One biased qubit and three modes with transverse and tilted coupling

With Pauli matrices X, Y, Z and untruncated oscillators a, b and c, in units of a's quantum,
H = 0.1X + 1.5Z + a†a + b†b + 2c†c + 0.4X(a + a†) + X(b + b†) + (0.4X + 0.2Z)(c + c†).
Bound the ground energy E from below, by sums of squares and by constraints on the ground state's moments.

Bounds are rounded outwards (lower ones down, upper ones up). Gaps and percentages come from the printed numbers, unless stated otherwise.

H is real. A Ritz state with up to 12 quanta gives E ≤ −1.971540, which is S ≈ 0.468 below the uncoupled level at −1.5033. Dropping the squares A†A with A = 0.4X + a, A†A with A = X + b and 2A†A with A = 0.2X + 0.1Z + c leaves −1.26 + 0.1X + 1.5Z, so E ≥ −2.7634, a gap of 1.7 S.

Any other squares A†A may be dropped too, if what remains acts on the qubit alone. Letting A combine a, a†, b, b†, c, c† and qubit operators of the same symmetry gives −2.0689, closing 88% of that gap. Further terms in A, the best pair first, with the runners-up in brackets:
Zb and Zb†: −2.0108, 95% closed (in their place, the pair with Za would reach about −2.0519 and that with Xb −2.0589).
iYb and iYb†: −1.9993, 96% closed (in their place, the pair with Xb would reach about −2.0049 and that with Xc −2.0064).
Za and Za†: −1.9963, 97% closed (in their place, the pair with Zc would reach about −1.9977 and that with Xb −1.9978).
iYa and iYa†: −1.9933, 97% closed (in their place, the pair with Xb would reach about −1.9938 and that with Xc −1.9948).

Pruned and rounded, such a certificate is H = R + Σ Qᵢⱼvᵢ†vⱼ, with Q positive semidefinite and given by its lower triangle:
v = (X, iY, Z, a, a†, b, b†, c, Zb, Zb†),
Q = [1.01; −0.79, 0.9; 0, 0.05, 0.05; 0.29, −0.11, 0.02, 0.97; 0.11, −0.11, −0.02, 0, 0.03; 0.33, −0.12, 0.03, −0.03, 0, 0.42; 0.13, −0.14, −0.03, 0, 0.03, 0, 0.05; 0.4, 0, 0.2, 0, 0, 0, 0, 2; −0.16, 0.39, −0.03, 0.03, 0, 0.04, 0, 0, 0.47; −0.14, 0.15, 0.03, 0, −0.03, 0, −0.04, 0, 0, 0.06].
Expanding reproduces H's terms with oscillators, for example:
Xa: 0.29 + 0.11 = 0.4
Xb: 0.33 + 0.13 + 0.39 + 0.15 = 1
Xc: 0.4
Zc: 0.2
a†a: 0.97 + 0.03 = 1
b†b: 0.42 + 0.05 + 0.47 + 0.06 = 1
c†c: 2
b: −0.03 + 0.03 = 0
iYa: 0.11 − 0.11 = 0
Za: 0.02 − 0.02 = 0
What remains is R = −2.1, so E ≥ −2.1. This short version closes 84% of the first gap.

Allowing every A that is linear in the oscillators is the same as minimizing ⟨H⟩ over moments of degree 2 with all ⟨A†A⟩ ≥ 0, and gives −1.9889. An eigenstate also has ⟨[H, O]⟩ = 0, which that optimum violates. Of the most violated cases, these four gain most, with shares from unrounded bounds:
[H, Xb] = −1 − Xb + 3iYb + 0.4i(Ybc + Yc†b) has the mean 0.063. Imposed alone, it closes 10% of what is left.
[H, Zb] = −iY − 0.2iYb − Zb − 0.8i(Yab + Ya†b + Ybc + Yc†b) − 2i(Yb² + Yb†b) has the mean 0.054. Imposed alone, it closes 3.7% of what is left.
[H, iYb] = −Z + 3Xb − iYb − 0.2Zb − 0.8(Zab + Za†b + Zbc + Zc†b) − 2(Zb² + Zb†b) + 0.4(Xbc + Xc†b) has the mean 0.084. Imposed alone, it closes 2.0% of what is left.
[H, Xa] = −0.4 − Xa + 3iYa + 0.4i(Yac + Yc†a) has the mean 0.025. Imposed alone, it closes 1.1% of what is left.
A ground state has ⟨O†[H, O]⟩ ≥ 0 as well, since O cannot lower its energy. The cases that limit the fourth moments are
O = a²: ⟨0.8Xa†²a + 2a†²a²⟩ ≤ 0.
O = ab: ⟨Xa†b†a + 0.4Xa†b†b + 2a†b†ab⟩ ≤ 0.
O = ac: ⟨0.4(Xa†c†a + Xa†c†c) + 0.2Za†c†a + 3a†c†ac⟩ ≤ 0.
O = b²: ⟨2Xb†²b + 2b†²b²⟩ ≤ 0.
O = bc: ⟨0.4Xb†c†b + 0.2Zb†c†b + Xb†c†c + 3b†c†bc⟩ ≤ 0.
O = c²: ⟨0.8Xc†²c + 0.4Zc†²c + 4c†²c²⟩ ≤ 0.

In the table O runs over the products whose commutator fits the degree, and ⟨Oᵢ†[H, Oⱼ]⟩ is a positive matrix.
constraints | moments | lower bound | gap/S | time
degree 2: squares | 59 | −1.9889 | 0.037 | 20 ms
and [H, O] | 59 | −1.9765 | 0.011 | 20 ms
and O†[H, O] | 59 | −1.9765 | 0.011 | 40 ms
degree 4: squares alone | 429 | −1.9889 | 0.037 | 0.4 s
and O†[H, O] for O = a², ab, ac, b², bc, c² | 429 | −1.9727 | 0.0025 | 0.3 s
and [H, O] | 429 | −1.97183 | 6.2e-4 | 0.6 s
and O†[H, O] | 429 | −1.971563* | 4.9e-5 | 0.8 s
*Proved, but the solver was too inaccurate to tell whether these constraints give more.
Squares of degree 4 alone gain nothing, as their quartic terms cannot cancel. The solver's residuals are bounded with the ground state's ‖aᵏψ‖ ≤ 0.4ᵏ, ‖bᵏψ‖ ≤ 1 and ‖cᵏψ‖ ≤ 0.3ᵏ, which follow from taking those powers for O. Maximizing ⟨H⟩ under the last row's constraints gives E ≤ −1.971524 with no trial state.

With ⟨H⟩ held below the Ritz bound, the sixth row encloses these moments of the equal mixture of ground states:
moment | first row's optimum (uncertified) | proved
⟨X⟩ | −0.312 | [−0.379, −0.370]
⟨Z⟩ | −0.712 | [−0.732, −0.729]
⟨Xa⟩ | −0.218 | [−0.1999, −0.1991]
⟨Xb⟩ | −0.546 | [−0.500, −0.497]
⟨Xc⟩ | −0.143 | [−0.1383, −0.1376]
⟨Zc⟩ | −0.093 | [−0.1014, −0.1006]
⟨a²⟩ | 0.087 | [0.0796, 0.0800]
⟨a†a⟩ | 0.064 | [0.0555, 0.0561]
⟨b†b⟩ | 0.398 | [0.347, 0.351]